Vibrational levels v = 0 to 6 of ¹⁹⁷Au²⁷Al

The ¹Σ⁺ state of ¹⁹⁷Au²⁷Al, not rotating, is modelled in cm⁻¹ on the whole line by

H = −1.201 d²/dx² + V, V = 22850y² − 700y³ + 1900y⁴ − 500y⁵, y = 1 − e⁻ˣ < 1.

Here x = 1.3(r − 2.357) for a bond length r in Å, and the reduced mass 23.731 u gives the kinetic coefficient K = 1.201. V was fitted to CCSD(T)/def2-TZVPP energies from 2.14 to 2.75 Å (rms error 1 cm⁻¹ about its unrounded minimum) and made to keep a single well outside that range; the rounded numbers define H.

Enclose the eigenvalues E₀ < … < E₆. Could a single Morse curve have these 7 levels? All claims are about this model, not about experiment.

Bounds, including derived ones and any figure marked "at least", are rounded outwards (lower ones down, upper ones up). Unless stated otherwise, widths and differences come from the printed numbers.

A lower bound on E₆ from a trial function needs one on E₇ first. The Morse curve M = 22900(y − 0.0005)² − 3 lies under V, since V − M ≈ 2.994 + 22.9y − 50y² − 700y³ + 1900y⁴ − 500y⁵ is never negative for y ≤ 1 (Sturm's theorem). Its levels, 331.5141(v + ½) − 1.201(v + ½)² − 3, are lower bounds by the min–max principle: E₀ ≥ 162.4, E₁ ≥ 491.5, E₂ ≥ 818.2, E₃ ≥ 1142.5, E₄ ≥ 1464.4, E₅ ≥ 1783.9, E₆ ≥ 2101.0 and E₇ ≥ 2415.7.

As trial functions take φ_v = exp(−(137.78 − v)x − 138.4e⁻ˣ) L_v^(275.56 − 2v)(276.8e⁻ˣ), with L a Laguerre polynomial. They are the eigenfunctions of a Morse curve close to 23005(y − 0.000867)², and their mean energies ε and variances σ² are rational. Kato's inequalities, ε − σ²/(β − ε) ≤ E_v ≤ ε + σ²/(ε − α) for E_(v−1) ≤ α < ε < β ≤ E_(v+1), pass each level's best bound so far to its neighbour. Going down, the first step is 2106.5914 − 25.97/(2415.7 − 2106.5914) for E₆. Going up from E₀ ≤ 165.435, the first step is 494.5243 + 8.714/329.0893 for E₁.

v | ε | σ² | lower | upper
0 | 165.4348 | 4.120 | 165.422 | 165.435
1 | 494.5243 | 8.714 | 494.497 | 494.551
2 | 821.3938 | 9.264 | 821.365 | 821.423
3 | 1146.0392 | 8.404 | 1146.013 | 1146.066
4 | 1468.4566 | 8.929 | 1468.428 | 1468.485
5 | 1788.6419 | 13.77 | 1788.598 | 1788.685
6 | 2106.5914 | 25.97 | 2106.507 | 2106.674

Lehmann's method uses all functions at once: if (H − λ)(H − 2415.7) is negative on a j-dimensional space, at least j levels lie between λ and 2415.7, and as at most 7 lie below that, E_(7−j) > λ. Take exp(−(131.78 + k)x − 138.4e⁻ˣ) for k = 0, …, N − 1, which span φ₀ to φ₆ at N = 7. With Ritz values from above, the widths for some of the levels, in parts per million of the fundamental (329.1 cm⁻¹), are as follows. The first row is the table above, and the others are taken before rounding. Only the first row's time includes optimizing the exponents.

functions | E₀ | E₁ | E₃ | E₄ | E₅ | E₆ | time
one each | 40 | 160 | 160 | 170 | 260 | 510 | 600 ms
N = 7 | <0.001 | 0.013 | 4.6 | 19 | 51 | 220 | 9 ms
N = 11 | <0.001 | <0.001 | <0.001 | <0.001 | 0.0042 | 0.23 | 10 ms
N = 15 | <0.001 | <0.001 | <0.001 | <0.001 | <0.001 | <0.001 | 10 ms

For v = 2 and 3, ε is provably below E_v (by up to 0.0023), so the mean alone would have been a false upper bound. The best of these enclosures for ¹⁹⁷Au²⁷Al, rounded outwards, are:

v | E_v | E_v − 2E_(v−1) + E_(v−2)
0 | [165.42332, 165.42333] | –
1 | [494.52131, 494.52132] | –
2 | [821.39551, 821.39552] | [−2.22381, −2.22377]
3 | [1146.04151, 1146.04152] | [−2.22822, −2.22818]
4 | [1468.45501, 1468.45502] | [−2.23252, −2.23248]
5 | [1788.63178, 1788.63179] | [−2.23675, −2.23671]
6 | [2106.56772, 2106.56773] | [−2.24085, −2.24081]

A Morse spectrum has equal second differences, so these levels are not one. Extrapolating it from the lowest three gives 15E₂ − 24E₁ + 10E₀ for v = 6. That lies in [2106.65417, 2106.65466], and is too high by at least 0.086 cm⁻¹.

Gaps and ratios use the printed bounds unless stated. Intermediate decimals and uncertified values are each rounded from full precision.